Raising a lower bound with cutting planes, one fixed square at a time: 6 electrons in 5 orbitals of the anion [CH-]1OO1 with its C–O3 bond stretched to 1.80 Å

The anion CHO₂⁻ (SMILES [CH-]1OO1, with its heavy atoms numbered from the left), with its C–O3 bond stretched from 1.45 to 1.80 Å. Bond lengths in Å: O2–O3 1.44. We keep 6 electrons in 5 localized RHF/def2-SVP orbitals, and freeze the other 18. Filled in the mean field: 1 = σ(O2–O3), 2 = p(C) + p(O3), 3 = sp(C). Empty: 4 = σ*(C–O3), 5 = σ*(O2–O3).

Let a_p and b_p remove an up and a down electron from orbital p, and E_pq = a_p†a_q + b_p†b_q. Then H = Σ h_pq E_pq + ½ Σ (pq|rs) (E_pq E_rs − δ_qr E_ps) is defined by these rounded integrals, with h_pq = h_qp and (pq|rs) = (qp|rs) = (rs|pq). Any others are set to zero. That can drop small repulsion integrals, apart from their mean field, which we add to h. With that and the rounding, this H is only a model of the active space. Energies are in millihartree.
h11 = −2914, h22 = −2529, h33 = −2012, h44 = −2032, h55 = −2149, h12 = 118, h13 = −13, h14 = 62, h15 = 219, h23 = 66, h24 = −108, h25 = −44, h34 = −128, h35 = 4, h45 = −71
(11|11) = 728, (11|22) = 514, (11|33) = 286, (11|44) = 403, (11|55) = 682, (22|22) = 677, (22|33) = 298, (22|44) = 451, (22|55) = 553, (33|33) = 634, (33|44) = 499, (33|55) = 264, (44|44) = 572, (44|55) = 390, (55|55) = 706
(12|12) = 32, (13|13) = 3, (14|14) = 27, (15|15) = 210, (23|23) = 9, (24|24) = 109, (25|25) = 30, (34|34) = 64, (45|45) = 17
(11|12) = 17, (11|13) = −9, (11|14) = −69, (11|15) = 21, (11|23) = −2, (11|24) = 65, (11|25) = 22, (11|34) = 27, (11|35) = −8, (11|45) = −7, (22|12) = −16, (22|13) = 5, (22|14) = −26, (22|15) = −144, (22|23) = −6, (22|24) = 132, (22|25) = −5, (22|34) = 45, (22|35) = −2, (22|45) = 28, (33|12) = −30, (33|13) = 6, (33|14) = 40, (33|15) = 14, (33|23) = −5, (33|24) = −90, (33|25) = 9, (33|34) = −4, (33|35) = 10, (44|12) = −39, (44|13) = 6, (44|14) = 30, (44|15) = −29, (44|23) = −12, (44|24) = −48, (44|25) = 12, (44|34) = 24, (44|35) = 4, (44|45) = 11, (55|12) = 21, (55|13) = −7, (55|14) = −70, (55|15) = −27, (55|24) = 102, (55|25) = 10, (55|34) = 26, (55|35) = −8
(12|14) = −5, (12|15) = 14, (12|23) = 4, (12|24) = 12, (12|25) = −21, (12|34) = −5, (12|35) = −2, (12|45) = −14, (13|14) = 3, (13|15) = −6, (13|23) = −4, (13|24) = −2, (13|34) = 10, (14|15) = −3, (14|23) = −3, (14|24) = −33, (14|25) = −10, (14|35) = 2, (14|45) = −2, (15|24) = −75, (15|25) = 24, (15|34) = −11, (15|35) = −4, (15|45) = −47, (23|24) = 8, (23|34) = −23, (24|25) = −8, (24|34) = 2, (24|35) = −3, (24|45) = 14, (25|45) = 7, (34|45) = 3, (35|45) = 2

E₀ is the lowest energy of this finite-basis H for 6 electrons with total spin 0. ⟨H⟩ is linear in the moments γ_pq = ⟨E_pq⟩ and Γ(pq|rs) = ⟨E_pq E_rs⟩ − δ_qr γ_ps, the spin-free one- and two-electron reduced density matrices (RDMs). As H is real, we can take the state to be real, with γ_pq = γ_qp and Γ(pq|rs) = Γ(rs|pq) = Γ(qp|sr). Minimizing ⟨H⟩ over all values of the moments that meet a chosen set of necessary conditions is a semidefinite program, and gives a lower bound (the variational 2-RDM method, or bootstrap).

Our operators are the excitations E_pq, the triplet excitations M_pq = √6 b_p†a_q, the singlet pairs S_pq = b_q a_p + b_p a_q, the triplet pairs T_pq = √6 a_q a_p, the hole pairs S† and T†, and c_p = √2 a_p and c†. The square roots only clear fractions. Averaging a state over all directions of its spin leaves γ and Γ unchanged, so we always do so, for trial states too. Then γ and Γ determine the averages of our operators' products, through ⟨a_p†a_q⟩ = γ_pq/2, ⟨a_p†b_r†b_s a_q⟩ = [2Γ(pq|rs) + Γ(ps|rq)]/6 and ⟨a_p†a_r†a_s a_q⟩ = [Γ(pq|rs) − Γ(ps|rq)]/6, and the same with a and b exchanged.

The N-representability conditions that we impose are:
- Sum rules, two for the number of electrons and one for the total spin: Σ γ_pp = 6, Σ_r Γ(pq|rr) = 5γ_pq and Σ_r Γ(pr|rq) = −γ_pq.
- The square O†O has ⟨O†O⟩ ≥ 0 for every real combination O of the operators in a chosen basis, so that their moment matrix ⟨A†B⟩ is positive semidefinite. It has a block for each type of operator, and the constant 1 counts as type E. Complete blocks give the P (S, T), Q (S†, T†) and G (E, M) conditions.

For a cubic operator O, the three-body terms cancel in the anticommutator {O†, O} = O†O + OO†, which we take as its square. So ⟨{O†, O}⟩ ≥ 0 is one more condition on the same moments (Erdahl). Cubic operators in the basis get blocks of their own, with entries ⟨{A†, B}⟩. The blocks Ec and Ma hold the products E_pq c_r (spin 1/2) and M_pq a_r (spin 3/2), and if complete they give the T2 condition. Sc and Ta hold S_pq c_r (spin 1/2) and T_pq a_r (spin 3/2), and give T1. Not all are independent, as S_pq c_r + S_qr c_p + S_rp c_q = 0.

This H is small enough to diagonalize, so we do that first. To make a trial state, we take the main kets of the exact lowest state, and optimize and round their amplitudes. This trial state, which we don't normalize, gives an upper bound. In its kets, pq creates the singlet pair a_p†b_q† + a_q†b_p†, and pp creates a_p†b_p†.
ψ = 500|11 22 33⟩ − 63|22 33 55⟩ − 52|11 33 44⟩ − 40|11 22 44⟩ − 29|11 24 33⟩ + 26|15 24 33⟩ + 16|12 33 55⟩ − 15|11 33 55⟩ − 12|12 33 44⟩ + 10|33 44 55⟩ − 9|15 22 33⟩ + 8|14 25 33⟩ + 7|15 33 44⟩ + 6|11 23 44⟩ + 6|11 25 33⟩ − 5|14 22 33⟩ − 5|22 33 44⟩ + 5|22 44 55⟩ + 4|15 22 34⟩ + 4|24 33 55⟩ − 2|13 22 55⟩ − 2|15 22 44⟩ + 2|22 33 45⟩ + |11 24 35⟩ − |12 44 55⟩ + |14 22 55⟩ − |23 44 55⟩
Its energy is U ≈ −8627.795, and its correlation energy, counted from its first ket, is 61. The orbitals hold 1.96, 1.96, 1.99, 0.05 and 0.05 electrons, each rounded separately. By the gap we mean U minus the lower bound, and by a gain or loss a rise or fall of the lower bound. We also use E₀ to judge our progress and decide when to stop.

We start with every linear and quadratic operator in the basis. The bound is then −8631.62.

Instead of enlarging the basis, we now add cutting planes: single conditions ⟨{O†, O}⟩ ≥ 0, in which O has up to 4 terms with fixed coefficients. The most violated cut on a few operators is the lowest eigenvector of their moment matrix at the minimizer. We also try 1 − θ times that matrix plus θ times the trial state's, which favours an O that nearly annihilates ψ. The eigenvectors are scaled and rounded to integers.

If the square averages to −v at the minimizer and to s in ψ, then moving the minimizer a fraction v/(v + s) of the way to ψ satisfies the cut. So its gain has the ceiling gap × v/(v + s). At each step we search the cubic operators for small sets that give a violated cut, and shortlist up to ten by cheap estimates that use ψ. We make their cuts for θ = 0, 0.5, 0.8 and 0.95, and discard any that the minimizer satisfies. We try the rest by solving again, and keep the best. Those that we show or work through are picked afterwards: the winner, and a random sample that favours cuts from the same set. Choices are made before rounding, and ties or very near ties are broken arbitrarily. Gains, losses and computed bounds follow from the rounded gaps, so a very small gain or loss shows as zero. Moments, matrix entries, weights and other diagnostics are each rounded from unrounded values, so they can disagree in the last digits, or show as zero when small. Numbers are computed in floating point unless they are called proved. Proved bounds are rounded outwards, and the windows between them come from the printed numbers, as do percentages. By the minimizer we mean the optimal moments, taken near their analytic centre if they aren't unique.

The dual solution is a certificate: it writes ⟨H⟩ as the bound plus nonnegative terms, such as weighted squares. A term's slack is its value in ψ, so the slacks add up to the gap and show where the bound, or ψ, falls short. In a tight certificate, an operator's square can therefore have a large weight only if the operator nearly annihilates ψ. A certificate's split into squares isn't unique, so squares that we quote in different places can come from different splits.

Step 1. The gap is 3.82. We try 12 cuts, and show 5.
The minimizer has γ55 = 0.054 (0.047 in ψ) and Γ(22|55) = 0.069 (0.075 in ψ). For A = S25c1 and B = S25c4,
⟨{A†, A}⟩ = 4 − 2γ11 − 2γ22 − 2γ55 + Γ(11|22) + Γ(11|55) + 2Γ(22|55) + 2Γ(25|52) = −0.0108
⟨{A†, B}⟩ = −2γ14 + Γ(14|22) + Γ(14|55) = 0.006, ⟨{B†, B}⟩ = 4 − 2γ22 − 2γ44 − 2γ55 + Γ(22|44) + 2Γ(22|55) + 2Γ(25|52) + Γ(44|55) = 0.002
In ψ, these entries are 0.007; 0.003, 0.010.
θ | O | ⟨{O†, O}⟩ | in ψ | ceiling | gain
0 | 2A − B | −0.065 | 0.026 | 2.73 | 0.16
0 | 4 S25c1 − S12c4 | −0.20 | 0.059 | 2.95 | 0.13
0.95 | 7 S25c1 − S22c5 | −0.63 | 0.23 | 2.80 | 0.14
0.8 | 4 S25c1 + S24c1 | −0.20 | 0.066 | 2.87 | 0.10
0.8 | 40 S25c1 + S44c5 | −21 | 11 | 2.51 | 0.14
We keep the square of 2 S25c1 − S25c4. Since S25c4 takes an electron from the nearly empty σ*(O2–O3), and its adjoint puts an electron into the nearly full p(C) + p(O3), both nearly annihilate ψ, and its square averages to only 0.010 there.

Step 2. The gap is 3.66. We try 15 cuts, and show 6.
Slack in each block or other part of the certificate, leaving out any that rounds to zero: E 1.87, M 0.26, S 0.33, S† 0.45, T† 0.64, cuts 0.11.
The minimizer has γ55 = 0.054 (0.047 in ψ). For A = S11c5, B = S55c1, C = S24c5 and D = S22c5,
⟨{A†, A}⟩ = 8 − 8γ11 − 4γ55 + 4Γ(11|11) + 4Γ(11|55) = 0.0202
⟨{A†, B}⟩ = 4γ15 − 4Γ(11|15) − 4Γ(15|55) = 0.0089, ⟨{B†, B}⟩ = 8 − 4γ11 − 8γ55 + 4Γ(11|55) + 4Γ(55|55) = 0.014
⟨{A†, C}⟩ = 4Γ(12|14) = −0.0085, ⟨{B†, C}⟩ = −2Γ(12|54) − 2Γ(14|52) = −0.0236, ⟨{C†, C}⟩ = 4 − 2γ22 − 2γ44 − 2γ55 + 2Γ(22|44) + Γ(22|55) + 2Γ(24|42) + Γ(44|55) = 0.064
⟨{A†, D}⟩ = 4Γ(12|12) = 0.0531, ⟨{B†, D}⟩ = −4Γ(12|52) = 0.0107, ⟨{C†, D}⟩ = −4γ24 + 4Γ(22|24) + 2Γ(24|55) = −0.0776, ⟨{D†, D}⟩ = 8 − 8γ22 − 4γ55 + 4Γ(22|22) + 4Γ(22|55) = 0.1834
In ψ, these entries are 0.00885; 0.0026, 0.0206; −0.0066, −0.0134, 0.0564; 0.03654, 0.0052, −0.0640, 0.2085.
θ | O | ⟨{O†, O}⟩ | in ψ | ceiling | gain
0 | 4A − 4B − 3C − 2D | −0.40 | 0.30 | 2.09 | 0.09
0.5 | 6A − 4B − 3C − 2D | −0.46 | 0.22 | 2.48 | 0.05
0.8 | 7A − 3B − 2D − 2C | −0.29 | 0.12 | 2.59 | 0.02
0.95 | 4A − D − C − B | −0.024 | 0.022 | 1.91 | 0.00
0.5 | M11a2 + M41a5 | −0.015 | 0.020 | 1.57 | 0.06
0.95 | 4 M12a4 + 3 M41a5 − 2 M44a5 + 2 M52a5 | −0.32 | 0.13 | 2.60 | 0.06
We keep the square of 4 S11c5 − 4 S55c1 − 3 S24c5 − 2 S22c5. Since S22c5 takes an electron from the nearly empty σ*(O2–O3), and its adjoint puts an electron into the nearly full p(C) + p(O3), both nearly annihilate ψ, and its square averages to only 0.21 there.

Step 3. The gap is 3.57. We try 18 cuts, and show 7.
The minimizer has Γ(44|55) = 0.035 (0.011 in ψ) and Γ(12|21) = −1.904 (−1.912 in ψ; coefficient 32 in ⟨H⟩). For A = M11a2, B = M41a5 and C = M21a2,
⟨{A†, A}⟩ = 3γ11 − 3Γ(11|11) − Γ(11|22) − 2Γ(12|21) = 0.0095
⟨{A†, B}⟩ = −Γ(12|54) − 2Γ(14|52) = −0.01246, ⟨{B†, B}⟩ = 3γ44 − 2Γ(11|44) + Γ(11|55) − Γ(14|41) − Γ(15|51) − 2Γ(44|55) − Γ(45|54) = 0.0086
⟨{A†, C}⟩ = 3γ12 − 3Γ(11|12) − 3Γ(12|22) = 0.0086, ⟨{B†, C}⟩ = −Γ(22|45) − 2Γ(24|52) = 0.0152, ⟨{C†, C}⟩ = 3γ22 − Γ(11|22) − 2Γ(12|21) − 3Γ(22|22) = 0.038
In ψ, these entries are 0.019; −0.0075, 0.0157; 0.002, 0.0153, 0.036.
θ | O | ⟨{O†, O}⟩ | in ψ | ceiling | gain
0 | 2A + 2B − C | −0.084 | 0.046 | 2.31 | 0.12
0.5 | 4B + 3A − 2C | −0.27 | 0.12 | 2.47 | 0.13
0.8 | 2B + A − C | −0.046 | 0.023 | 2.38 | 0.09
0.5 | 2 M11a2 + 2 M41a5 − M21a2 + M31a5 | −0.12 | 0.053 | 2.48 | 0.09
0.5 | 2 M11a2 + 2 M42a4 + M41a5 | −0.054 | 0.052 | 1.82 | 0.03
0.95 | 12 M42a4 + 5 M44a5 + 2 M42a5 + M21a4 | −0.13 | 0.51 | 0.73 | 0.00
0.5 | 6 S25c1 − 3 S25c4 − 2 S24c5 − S22c5 | −0.11 | 0.13 | 1.64 | 0.04
We keep the square of 4 M41a5 + 3 M11a2 − 2 M21a2.

Step 4. The gap is 3.44. We try 19 cuts, and show 6.
Terms with most slack, taking at most one from each block: the square of E15 − 0.21 E45 + 0.19 E21 + 0.21 + … with weight 221 has 0.7; the square of T24† − 0.7 T14† + 0.53 T25† + 0.21 T12† + … with weight 38 has 0.30; the square of S44 + 0.38 S55 + 0.18 S45 + 0.15 S25 + … with weight 36 has 0.19.
The minimizer has Γ(12|45) = 0.037 (0.027 in ψ; coefficient −28 in ⟨H⟩) and Γ(11|55) = 0.026 (0.017 in ψ). For A = M11a5, B = M11a4 and C = M21a4,
⟨{A†, A}⟩ = 3γ11 − 3Γ(11|11) − Γ(11|55) − 2Γ(15|51) = 0.0109
⟨{A†, B}⟩ = −Γ(11|45) − 2Γ(14|51) = −0.0127, ⟨{B†, B}⟩ = 3γ11 − 3Γ(11|11) − Γ(11|44) − 2Γ(14|41) = 0.046
⟨{A†, C}⟩ = −2Γ(12|45) − Γ(15|42) = −0.036, ⟨{B†, C}⟩ = 3γ12 − 3Γ(11|12) − 2Γ(12|44) − Γ(14|42) = −0.0324, ⟨{C†, C}⟩ = 3γ22 − 2Γ(11|22) + Γ(11|44) − Γ(12|21) − Γ(14|41) − 2Γ(22|44) − Γ(24|42) = 0.151
In ψ, these entries are 0.01271; −0.012257, 0.04373; −0.020376, −0.0383, 0.15607.
θ | O | ⟨{O†, O}⟩ | in ψ | ceiling | gain
0 | 6A + 3B + 2C | −0.30 | 0.086 | 2.67 | 0.09
0.8 | 4A + 2B + C | −0.11 | 0.022 | 2.87 | 0.08
0 | 5 M11a2 + 4 M21a5 − 3 M11a4 + 3 M12a5 | −0.31 | 0.33 | 1.67 | 0.04
0.8 | 9 M42a4 + 4 M11a2 + 2 M11a4 − M22a5 | −0.63 | 0.21 | 2.58 | 0.04
0.5 | 6 S25c1 + 3 S11c5 − 2 S22c5 − 2 S24c5 | −0.20 | 0.25 | 1.53 | 0.04
0.5 | 2 S25c1 + S45c1 + S55c1 | −0.046 | 0.028 | 2.14 | 0.04
We keep the square of 6 M11a5 + 3 M11a4 + 2 M21a4.

Step 5. The gap is 3.35. We try 17 cuts, and show 9.
The minimizer has Γ(44|44) = 0.043 (0.037 in ψ) and Γ(14|41) = −0.054 (−0.048 in ψ; coefficient 27 in ⟨H⟩). For A = M42a4, B = M11a2, C = M11a4 and D = M22a5,
⟨{A†, A}⟩ = 3γ44 − Γ(22|44) − 2Γ(24|42) − 3Γ(44|44) = 0.0076
⟨{A†, B}⟩ = Γ(11|44) + 2Γ(14|41) = −0.0130, ⟨{B†, B}⟩ = 3γ11 − 3Γ(11|11) − Γ(11|22) − 2Γ(12|21) = 0.012
⟨{A†, C}⟩ = −Γ(11|24) − 2Γ(12|41) = −0.0107, ⟨{B†, C}⟩ = −Γ(11|24) − 2Γ(12|41) = −0.011, ⟨{C†, C}⟩ = 3γ11 − 3Γ(11|11) − Γ(11|44) − 2Γ(14|41) = 0.05
⟨{A†, D}⟩ = −2Γ(24|45) − Γ(25|44) = 0.014, ⟨{B†, D}⟩ = Γ(11|25) + 2Γ(12|51) = 0.004, ⟨{C†, D}⟩ = 0, ⟨{D†, D}⟩ = 3γ22 − 3Γ(22|22) − Γ(22|55) − 2Γ(25|52) = 0.07
In ψ, these entries are 0.0043; −0.0060, 0.019; −0.004, −0.004, 0.044; 0.003, −0.002, 0, 0.06.
θ | O | ⟨{O†, O}⟩ | in ψ | ceiling | gain
0 | 4A + 3B + C − D | −0.25 | 0.13 | 2.20 | 0.06
0.5 | 5A + 3B + C − D | −0.31 | 0.12 | 2.42 | 0.06
0.8 | 9A + 4B + 2C − D | −0.70 | 0.21 | 2.58 | 0.05
0.95 | 12A + 5B + 2C − D | −1.0 | 0.29 | 2.60 | 0.04
0 | 2 M11a2 + 2 M42a4 + M11a4 + M11a5 | −0.086 | 0.053 | 2.07 | 0.05
0.5 | 6 M12a4 + 2 M11a5 + 2 M21a4 + M41a4 | −0.14 | 0.19 | 1.42 | 0.02
0.5 | 5 M41a5 + 3 M42a5 − 2 M22a5 − 2 M41a4 | −0.17 | 0.23 | 1.42 | 0.04
0 | 3 S25c1 + 3 S55c1 − 2 S15c2 + S55c2 | −0.28 | 0.13 | 2.29 | 0.05
0.8 | 4 S25c1 + 3 S55c1 + S55c2 | −0.19 | 0.085 | 2.31 | 0.03
We keep the square of 5 M42a4 + 3 M11a2 + M11a4 − M22a5.

Step 6. The gap is 3.29. We try 15 cuts, and show 7.
The minimizer has Γ(12|12) = 0.013 (0.009 in ψ; coefficient 32 in ⟨H⟩) and Γ(22|24) = −0.121 (−0.115 in ψ; coefficient 264 in ⟨H⟩). For A = M12a4, B = M22a5, C = M21a4 and D = M42a5,
⟨{A†, A}⟩ = 3γ11 − 2Γ(11|22) − 2Γ(11|44) − Γ(12|21) − Γ(14|41) + Γ(22|44) − Γ(24|42) = 0.01122
⟨{A†, B}⟩ = −2Γ(12|54) − Γ(14|52) = −0.0092, ⟨{B†, B}⟩ = 3γ22 − 3Γ(22|22) − Γ(22|55) − 2Γ(25|52) = 0.066
⟨{A†, C}⟩ = −3Γ(12|12) = −0.0396, ⟨{B†, C}⟩ = Γ(12|45) − Γ(15|42) = 0.0716, ⟨{C†, C}⟩ = 3γ22 − 2Γ(11|22) + Γ(11|44) − Γ(12|21) − Γ(14|41) − 2Γ(22|44) − Γ(24|42) = 0.1553
⟨{A†, D}⟩ = −3Γ(14|54) = −0.0061, ⟨{B†, D}⟩ = 3γ24 − 3Γ(22|24) − 2Γ(24|55) − Γ(25|54) = 0.063, ⟨{C†, D}⟩ = 0, ⟨{D†, D}⟩ = 3γ44 − 2Γ(22|44) + Γ(22|55) − Γ(24|42) − Γ(25|52) − 2Γ(44|55) − Γ(45|54) = 0.146
In ψ, these entries are 0.00764; −0.0126, 0.0602; −0.0274, 0.0614, 0.156; −0.0050, 0.0495, 0, 0.165.
θ | O | ⟨{O†, O}⟩ | in ψ | ceiling | gain
0 | 5A − 4B + 3C + 2D | −0.35 | 0.53 | 1.31 | 0.06
0.5 | 5A + 2C − 2B + D | −0.18 | 0.19 | 1.60 | 0.03
0.8 | 12A + 3C − 2B + D | −0.24 | 0.49 | 1.08 | 0.00
0 | 4 M11a5 + 4 M41a5 + 3 M54a5 − 2 M44a5 | −0.29 | 0.18 | 2.03 | 0.04
0.5 | 5 S11c5 − 2 S22c5 − 2 S24c5 + S12c4 | −0.067 | 0.16 | 0.97 | 0.01
0.95 | 3 S25c1 + 3 S55c1 − S15c2 + S55c2 | −0.20 | 0.062 | 2.51 | 0.03
0.8 | 4 S25c1 + 3 S55c1 + S55c2 | −0.18 | 0.085 | 2.23 | 0.02
We keep the square of 5 M12a4 − 4 M22a5 + 3 M21a4 + 2 M42a5.

Step 7. The gap is 3.23. We try 15 cuts, and show 6.
The minimizer has γ55 = 0.055 (0.047 in ψ) and Γ(25|55) = −0.0028 (0.0003 in ψ; coefficient 20 in ⟨H⟩). For A = S25c1, B = S25c4 and C = S55c1,
⟨{A†, A}⟩ = 4 − 2γ11 − 2γ22 − 2γ55 + Γ(11|22) + Γ(11|55) + 2Γ(22|55) + 2Γ(25|52) = 0.0026
⟨{A†, B}⟩ = −2γ14 + Γ(14|22) + Γ(14|55) = 0.0060, ⟨{B†, B}⟩ = 4 − 2γ22 − 2γ44 − 2γ55 + Γ(22|44) + 2Γ(22|55) + 2Γ(25|52) + Γ(44|55) = 0.0137
⟨{A†, C}⟩ = −4γ25 + 2Γ(11|25) + 4Γ(25|55) = −0.0114, ⟨{B†, C}⟩ = 2Γ(14|52) = 0.0045, ⟨{C†, C}⟩ = 8 − 4γ11 − 8γ55 + 4Γ(11|55) + 4Γ(55|55) = 0.0195
In ψ, these entries are 0.0070; 0.0031, 0.010; 0.000, 0.002, 0.021.
θ | O | ⟨{O†, O}⟩ | in ψ | ceiling | gain
0 | 2A − B + C | −0.035 | 0.043 | 1.45 | 0.04
0.8 | 3A − 2B + C | −0.061 | 0.079 | 1.41 | 0.04
0 | 3 M11a2 + 3 M11a5 + 3 M41a5 + M12a5 | −0.18 | 0.11 | 2.00 | 0.08
0.5 | 3 S25c1 + 3 S55c1 − S15c2 + S55c2 | −0.21 | 0.062 | 2.49 | 0.04
0.95 | 4 S25c1 + 3 S55c1 − S25c4 + S55c2 | −0.23 | 0.075 | 2.44 | 0.04
0.95 | 4 S25c1 + 3 S55c1 + S55c2 | −0.19 | 0.085 | 2.23 | 0.03
We keep the square of 3 M11a2 + 3 M11a5 + 3 M41a5 + M12a5.

Step 8. The gap is 3.15. We try 14 cuts, and show 6.
The minimizer has γ55 = 0.054 (0.047 in ψ). For A = S25c1, B = S55c1 and C = S55c2,
⟨{A†, A}⟩ = 4 − 2γ11 − 2γ22 − 2γ55 + Γ(11|22) + Γ(11|55) + 2Γ(22|55) + 2Γ(25|52) = 0.002
⟨{A†, B}⟩ = −4γ25 + 2Γ(11|25) + 4Γ(25|55) = −0.0106, ⟨{B†, B}⟩ = 8 − 4γ11 − 8γ55 + 4Γ(11|55) + 4Γ(55|55) = 0.019
⟨{A†, C}⟩ = 2γ15 + 2Γ(12|25) − 2Γ(15|55) = −0.014, ⟨{B†, C}⟩ = −4γ12 + 4Γ(12|55) = −0.041, ⟨{C†, C}⟩ = 8 − 4γ22 − 8γ55 + 4Γ(22|55) + 4Γ(55|55) = 0.23
In ψ, these entries are 0.007; −0.00006, 0.0206; −0.016, −0.0543, 0.243.
θ | O | ⟨{O†, O}⟩ | in ψ | ceiling | gain
0 | 5A + 3B + C | −0.25 | 0.12 | 2.13 | 0.03
0.5 | 4A + 3B + C | −0.18 | 0.085 | 2.14 | 0.02
0 | 4 M41a5 − 2 M41a4 + 2 M42a5 − M21a4 | −0.14 | 0.13 | 1.63 | 0.05
0.5 | 3 S25c1 + 3 S55c1 − S15c2 + S55c2 | −0.19 | 0.062 | 2.38 | 0.03
0.8 | 4 S25c1 + 3 S55c1 − 2 S15c4 | −0.20 | 0.15 | 1.80 | 0.02
0 | 7 S25c1 + 3 S55c1 − S22c5 | −0.31 | 0.39 | 1.40 | 0.02
We keep the square of 4 M41a5 − 2 M41a4 + 2 M42a5 − M21a4.

Step 9. The gap is 3.10. We try 14 cuts, and show 6.
The minimizer has γ55 = 0.055 (0.047 in ψ) and γ25 = 0.026 (0.023 in ψ; coefficient −88 in ⟨H⟩). For A = S25c1, B = S55c1 and C = S55c2,
⟨{A†, A}⟩ = 4 − 2γ11 − 2γ22 − 2γ55 + Γ(11|22) + Γ(11|55) + 2Γ(22|55) + 2Γ(25|52) = 0.003
⟨{A†, B}⟩ = −4γ25 + 2Γ(11|25) + 4Γ(25|55) = −0.0103, ⟨{B†, B}⟩ = 8 − 4γ11 − 8γ55 + 4Γ(11|55) + 4Γ(55|55) = 0.020
⟨{A†, C}⟩ = 2γ15 + 2Γ(12|25) − 2Γ(15|55) = −0.013, ⟨{B†, C}⟩ = −4γ12 + 4Γ(12|55) = −0.041, ⟨{C†, C}⟩ = 8 − 4γ22 − 8γ55 + 4Γ(22|55) + 4Γ(55|55) = 0.23
In ψ, these entries are 0.007; −0.00006, 0.0206; −0.016, −0.0543, 0.243.
θ | O | ⟨{O†, O}⟩ | in ψ | ceiling | gain
0 | 5A + 3B + C | −0.20 | 0.12 | 1.94 | 0.01
0.5 | 4A + 3B + C | −0.14 | 0.085 | 1.93 | 0.01
0.95 | 6 S25c1 + 6 S55c1 + 2 S55c2 − S15c2 | −0.50 | 0.22 | 2.15 | 0.01
0.95 | 8 S25c1 + 4 S55c1 − 3 S15c4 − S22c5 | −0.67 | 0.28 | 2.19 | 0.02
0 | 3 S25c1 + 2 S55c1 − S15c4 | −0.088 | 0.081 | 1.61 | 0.01
0.95 | 7 S25c1 + 4 S45c1 + 4 S55c1 − S22c5 | −0.58 | 0.19 | 2.34 | 0.02
We keep the square of 8 S25c1 + 4 S55c1 − 3 S15c4 − S22c5.

With 9 cuts, the bound is −8630.88 and the gap is 3.08. We stop here, because our limited search finds no candidate that gains much, though a wider one might. These are the cuts' weights in the final certificate, and what each is now worth:
step | gain when added | weight now | loss if removed now
1 | 0.16 | 0 | 0.00
2 | 0.09 | 0 | 0.00
3 | 0.13 | 1.1 | 0.16
4 | 0.09 | 0.64 | 0.13
5 | 0.06 | 0.28 | 0.03
6 | 0.06 | 0.39 | 0.07
7 | 0.08 | 0.85 | 0.08
8 | 0.05 | 0.55 | 0.03
9 | 0.02 | 0.070 | 0.02
Putting the cuts' terms into the basis instead (19 more operators), so that the solver can choose the coefficients, leaves a gap of 2.476.

For comparison, we can always take the most violated cut that we find, with θ = 0. To offset the factors √6, we divide the violations in blocks Ma and Ta by 1.5 before comparing them. That gives these cuts and gaps: 36 S25c1 + S44c5 → 3.69; 3 M41a5 + 2 M12a4 − 2 M44a5 + 2 M52a5 → 3.59; 4 S25c1 + 2 S45c1 + 2 S55c1 + S24c1 → 3.53; 3 M11a2 + 2 M41a5 + 2 M42a4 + M11a4 → 3.45; 5 S25c1 + 3 S11c5 − 2 S22c5 − 2 S24c5 → 3.38; 11 S44c3 − 5 S24c3 − 5 S45c3 + S22c3 → 3.34; 3 M11a2 + 3 M21a5 − 2 M11a4 + 2 M12a5 → 3.25; 5 M11a5 + 4 M11a4 + 2 M21a4 − M12a5 → 3.15; 4 M31a5 + 4 M41a5 − 2 M21a2 − M23a5 → 3.13. After as many cuts, the search above had 3.08.

Completing every cubic block would leave a gap of 0.192.

The sum-of-squares certificate for the conditions that we chose, rounded to rational numbers and verified in exact arithmetic, proves E₀ ≥ −8630.88.

With the trial state, we have proved −8630.88 ≤ E₀ ≤ −8627.79, a window of 3.09, or 5.1% of ψ's correlation energy. Our earlier diagonalization gave E₀ ≈ −8627.88, so the lower bound is off by 3.00 and the upper by 0.09.